Lowest level of a polyomino of 17 squares with attractive walls

· · A B C ·
· · D E F G
· · · · H ·
· I J K L ·
M N O P Q ·

In the union of these 17 unit squares, a particle has the energy ∫|∇ψ|² + ∮αψ², so that ∂ψ/∂n + αψ = 0 on the boundary. Here α = −0.5 on every wall. Bound the lowest eigenvalue λ, in the continuum. Also bound s = ∫ψ² over the walls with α = −0.5, for the normalized ground state.

Bounds are rounded outwards (lower ones down, upper ones up). Gaps and the bounds on s come from the printed numbers.

A constant ψ gives λ ≤ (−0.5×26)/17 = −13/17. Along a straight run of squares, the energy per unit probability is at least the lowest level of an interval with the same length and end coefficients.

direction | runs | length | α at the ends | level ≥
along x | ABC | 3 | −0.5, −0.5 | −0.436
along x | DEFG, IJKL | 4 | −0.5, −0.5 | −0.360
along x | H | 1 | −0.5, −0.5 | −1.090
along x | MNOPQ | 5 | −0.5, −0.5 | −0.318
along y | AD, BE, IN, JO, KP | 2 | −0.5, −0.5 | −0.596
along y | CFHLQ | 5 | −0.5, −0.5 | −0.318
along y | G, M | 1 | −0.5, −0.5 | −1.090

No square's two runs are cheaper than G's, so slicing gives λ ≥ −1.45.

From above, try a piecewise bilinear ψ with these corner values:

 ·  ·  1  1  1  1  ·
 ·  ·  1  1  1  1  2
 ·  ·  1  1  1  1  2
 ·  9  5  3  1  1  ·
20  9  4  2  1  2  ·
20 11  6  3  2  3  ·

Summed over A to Q, ∫|∇ψ|² = (0 + 0 + 0 + 0 + 0 + 0 + 6 + 0 + 124 + 30 + 16 + 4 + 610 + 174 + 52 + 12 + 12)/6 = 520/3 and ∫ψ² = (36 + 36 + 36 + 36 + 36 + 36 + 84 + 36 + 1702 + 456 + 118 + 58 + 8404 + 2112 + 532 + 150 + 150)/36 = 7009/18. The integral of ψ² is 3464/3 where α = −0.5. So λ ≤ −7272/7009 ≤ −1.037.

Hersch's method gives each shared edge its own number p, and adds p∫ψ² over that edge to the energy on one side and −p∫ψ² on the other, which changes nothing in total. Each square then separates into intervals with these Robin coefficients at their ends (α at walls), and λ is at least the lowest square's level. The table gives each interval's two coefficients and its ground state, with rounded constants and coordinates measured within the square, and adds up the exact levels, each rounded down.

square | x ends: ground state | y ends: ground state | level ≥
A | (−0.5, 0.06): cosh(0.740(1−x) + 0.081) | (0, −0.5): cosh(0.772y) | −0.548 − 0.596 = −1.144
B | (−0.06, −0.41): cosh(0.724x − 0.083) | (−0.02, −0.5): cosh(0.782y − 0.026) | −0.525 − 0.612 = −1.137
C | (0.41, −0.5): cosh(0.551x + 0.96) | (−0.27, −0.5): cosh(0.916y − 0.30) | −0.304 − 0.840 = −1.144
D | (−0.5, 0.06): cosh(0.740(1−x) + 0.081) | (−0.5, 0): cosh(0.772(1−y)) | −0.548 − 0.596 = −1.144
E | (−0.06, −0.44): cosh(0.751x − 0.080) | (−0.5, 0.02): cosh(0.761(1−y) + 0.026) | −0.565 − 0.580 = −1.145
F | (0.44, −0.88): cosh(0.980x + 0.48) | (−0.35, 0.27): cosh(0.423(1−y) + 0.75) | −0.960 − 0.180 = −1.140
G | (0.88, −0.5): sinh(0.231x + 0.27) | (−0.5, −0.5): cosh(1.04y − 0.52) | −0.054 − 1.090 = −1.144
H | (−0.5, −0.5): cosh(1.04x − 0.52) | (−0.3, 0.35): sinh(0.233(1−y) + 0.80) | −1.090 − 0.055 = −1.145
I | (−0.5, 0.64): sinh(0.415(1−x) + 0.77) | (−0.39, −0.5): cosh(0.982y − 0.42) | −0.173 − 0.965 = −1.138
J | (−0.64, 0.61): cosh(0.652(1−x) + 1.7) | (−0.13, −0.5): cosh(0.841y − 0.16) | −0.425 − 0.707 = −1.132
K | (−0.61, 0.5): cosh(0.656(1−x) + 1.0) | (−0.13, −0.5): cosh(0.841y − 0.16) | −0.431 − 0.707 = −1.138
L | (−0.5, −0.5): cosh(1.04x − 0.52) | (−0.27, 0.3): sinh(0.225(1−y) + 0.97) | −1.090 − 0.051 = −1.141
M | (−0.5, 0.88): sinh(0.231(1−x) + 0.27) | (−0.5, −0.5): cosh(1.04y − 0.52) | −0.054 − 1.090 = −1.144
N | (−0.88, 0.76): cosh(0.906(1−x) + 1.2) | (−0.5, 0.39): cosh(0.562(1−y) + 0.85) | −0.820 − 0.317 = −1.137
O | (−0.76, 0.62): cosh(0.800(1−x) + 1.0) | (−0.5, 0.13): cosh(0.703(1−y) + 0.19) | −0.640 − 0.495 = −1.135
P | (−0.62, 0.17): cosh(0.805(1−x) + 0.21) | (−0.5, 0.13): cosh(0.703(1−y) + 0.19) | −0.649 − 0.495 = −1.144
Q | (−0.17, −0.5): cosh(0.862x − 0.20) | (−0.5, 0.27): cosh(0.628(1−y) + 0.46) | −0.744 − 0.395 = −1.139

Hence λ ≥ −1.145, set by E and H. Subdividing tightens this. Each row below uses the optimal p on its grid for the lower bound, and Rayleigh–Ritz with piecewise biquadratic functions for the upper one. Graded parts grow as 1:3:5:… from both ends.

parts per side | numbers p | functions | lower | upper | gap/(−upper) | time
1 | 21 | 95 | −1.141 | −1.123 | 1.6% | 9 ms
2 equal | 110 | 325 | −1.1328 | −1.1257 | 0.63% | 20 ms
4 graded | 492 | 1193 | −1.1288 | −1.1268 | 0.18% | 50 ms
8 graded | 2072 | 4561 | −1.12754 | −1.12702 | 0.046% | 0.2 s
16 graded | 8496 | 17825 | −1.12720 | −1.12705 | 0.013% | 0.7 s

If α = −0.5 is changed to β, the old ground state shows that the new level is at most −1.12705 + (β + 0.5)s.

β | lower | upper | hence
−0.75 | −2.0714 | −2.0709 | s ≤ 3.78
−0.55 | −1.2982 | −1.2978 | s ≤ 3.43
−0.45 | −0.96669 | −0.96650 | s ≥ 3.20
−0.25 | −0.44728 | −0.44724 | s ≥ 2.71

The best biquadratic trial state has s = 3.32, with 33.3% along the left of M, 32.4% along the bottom of MNOPQ, 22.4% along the top of M, 5.2% along the left of I and 6.7% along the other ten.